Overlapping pair projectors on a star with five arms

Each site has d states, and Pᵢⱼ projects two sites on the pair state (i,j) = Σₖ|kk⟩/√d. Enclose the lowest eigenvalue E₀ of
  (a) H = −P₁₂ − 2P₁₃ − 2P₁₄ − 2P₁₅ − 2P₁₆, with d = 4
  (b) H = −2P₁₂ − 2P₁₃ − 3P₁₄ − 2P₁₅ − 2P₁₆, with d = 4

Bounds, including intermediate ones, are rounded outwards (lower ones down, upper ones up). Percentages come from the rounded numbers as printed.

(a) Giving each term its own lowest eigenvalue, E₀ ≥ −9. Two projectors that share a site obey PP′P = P/d², so their ranges overlap by 1/d. Divide each bond's coupling into weights w for its two ends. Around one site, Σ wP is then at most the top eigenvalue of the Gram matrix with diagonal w and other entries √(ww′)/d. That matrix is diagonal plus rank one, so a number λ, no less than any w, is at least that eigenvalue if Σ w/(dλ − (d − 1)w) ≤ 1. Split −H into the left sides of
  P₁₂ + 2P₁₃ + 2P₁₄ + 2P₁₅ + 2P₁₆ ≤ 3.69, as 1/11.76 + 2/8.76 + 2/8.76 + 2/8.76 + 2/8.76 ≤ 0.9983
So E₀ ≥ −3.69.

For an upper bound, take a + b + c with a = (1,3)(2,4)(5,6), b = (1,5)(2,4)(3,6), c = (1,6)(2,4)(3,5). Two such products, drawn together, form loops, and overlap by d^(loops − pairs). Pᵢⱼ multiplies that by 1 if i and j are an odd number of steps apart on a loop, by 1/d if an even number, and by 1/d² if on different loops. So
  ⟨a|H|a⟩ = −(2 + 7/16) = −39/16
  ⟨a|b⟩ = 1/4, ⟨a|H|b⟩ = −(1/4)(4 + 2/4 + 3/16) = −75/64
  ⟨a|c⟩ = 1/4, ⟨a|H|c⟩ = −(1/4)(4 + 2/4 + 3/16) = −75/64
  ⟨b|H|b⟩ = −(2 + 7/16) = −39/16
  ⟨b|c⟩ = 1/4, ⟨b|H|c⟩ = −(1/4)(4 + 2/4 + 3/16) = −75/64
  ⟨c|H|c⟩ = −(2 + 7/16) = −39/16
and ⟨H⟩ = [−39/16 + 2·(−75/64) + 2·(−75/64) − 39/16 + 2·(−75/64) − 39/16]/[1 + 2·(1/4) + 2·(1/4) + 1 + 2·(1/4) + 1] = −51/16 = −3.1875.

Hence −3.69 ≤ E₀ ≤ −3.1875, a gap of 19% of the trial energy's depth below the spectrum's mean (at −9/16). Numerically (uncertified) E₀ ≈ −3.6861, so the upper bound has over 99% of the slack.

(b) Term by term, E₀ ≥ −11. Split −H into the left sides of
  2P₁₂ + 2P₁₃ + 3P₁₄ + 2P₁₅ + 2P₁₆ ≤ 4.5, as 2/12 + 2/12 + 3/9 + 2/12 + 2/12 = 1
So E₀ ≥ −9/2 = −4.5.

For an upper bound, take 2a + b + c with a = (1,4)(2,3)(5,6), b = (1,2)(3,4)(5,6), c = (1,3)(2,4)(5,6). So
  ⟨a|H|a⟩ = −(3 + 8/16) = −7/2
  ⟨a|b⟩ = 1/4, ⟨a|H|b⟩ = −(1/4)(5 + 2/4 + 4/16) = −23/16
  ⟨a|c⟩ = 1/4, ⟨a|H|c⟩ = −(1/4)(5 + 2/4 + 4/16) = −23/16
  ⟨b|H|b⟩ = −(2 + 9/16) = −41/16
  ⟨b|c⟩ = 1/4, ⟨b|H|c⟩ = −(1/4)(4 + 3/4 + 4/16) = −5/4
  ⟨c|H|c⟩ = −(2 + 9/16) = −41/16
and ⟨H⟩ = [4·(−7/2) + 4·(−23/16) + 4·(−23/16) − 41/16 + 2·(−5/4) − 41/16]/[4 + 4·(1/4) + 4·(1/4) + 1 + 2·(1/4) + 1] = −265/68 ≤ −3.8970.

Hence −4.5 ≤ E₀ ≤ −3.8970, a gap of 19% of the trial energy's depth below the spectrum's mean (at −11/16). Numerically E₀ ≈ −4.5000, so the upper bound has all of the slack.